A Delsarte–Yudin test of 12 mutually unbiased bases in dimension 11 as a ground state of exp(−2r²) on ℂP¹⁰

N = 132 pure states of a system with 11 levels act as classical particles. Unit vectors x and y have the distance r = √(1 − |⟨x,y⟩|²). The energy E sums exp(−2r²) over all 8646 pairs, and E₀ is its minimum. The candidate is all 12 mutually unbiased bases that are known to exist here.

Bounds are rounded outwards (lower ones down, upper ones up).

A vector is orthogonal to the 10 others of its basis, and has squared overlap 1/11 with the 121 in other bases.

With t = |⟨x,y⟩|², a pair has f(t) = exp(2t − 2). The zonal polynomials of ℂP¹⁰ are P₁ = (11t − 1)/10, P₂ = (78t² − 24t + 1)/55, P₃ = (455t³ − 273t² + 39t − 1)/220, … Decimals are calculated from unrounded values, and then rounded.
t | partners n | f | P₁ | P₂ | P₃
0 | 10 | 0.135335283 | −1/10 | 1/55 | −1/220
1/11 | 121 | 0.162320611 | 0 | −13/1331 | 42/14641
So E/N = ½ Σ n f = 10.4970734. The candidate's structure factors S_k = 1 + Σ n P_k are S₁ = 0, S₂ = 0, S₃ = 315/242, so it's a 2-design. Any configuration's S_k are sums of squares, and for h = Σ c_k P_k,
2E/N = 132c₀ − h(1) + Σ n (f − h) + Σ_(k≥1) c_k S_k.
A bound needs h ≤ f and c₁, c₂, … ≥ 0.

Equality needs h to touch f at each of the candidate's values of t, tangentially except at 0. That takes degree 2, which the design's strength covers. The divided differences of f at 0, 1/11, 1/11 are
order 0: 0.135335283, 0.162320611, 0.162320611
order 1: 0.296838607, 0.324641222
order 2: 0.305828765
Newton's products expand as
t = 1/11 + (10/11) P₁
t(t − 1/11) = 5/726 + (310/1573) P₁ + (55/78) P₂
So h = 0.16442687 + 0.330124683 P₁ + 0.215648488 P₂. The slack f − h = t(t − 1/11)² f⁽³⁾(ξ)/6 is nonnegative, like every derivative of f.

Hence E₀/N ≥ (132c₀ − h(1))/2 ≈ (132 × 0.16442687 − 0.71020004)/2. Both slack sums vanish exactly on the candidate, so it is a ground state, and 10.497073 ≤ E₀/N ≤ 10.497074. Newton's products have no negative coefficient on P₁, P₂, …, so the proof works for every f with nonnegative derivatives: the candidate is universally optimal in Cohn and Kumar's sense.

Lower degrees give 10.485 (degree 1, contacts at 0.084).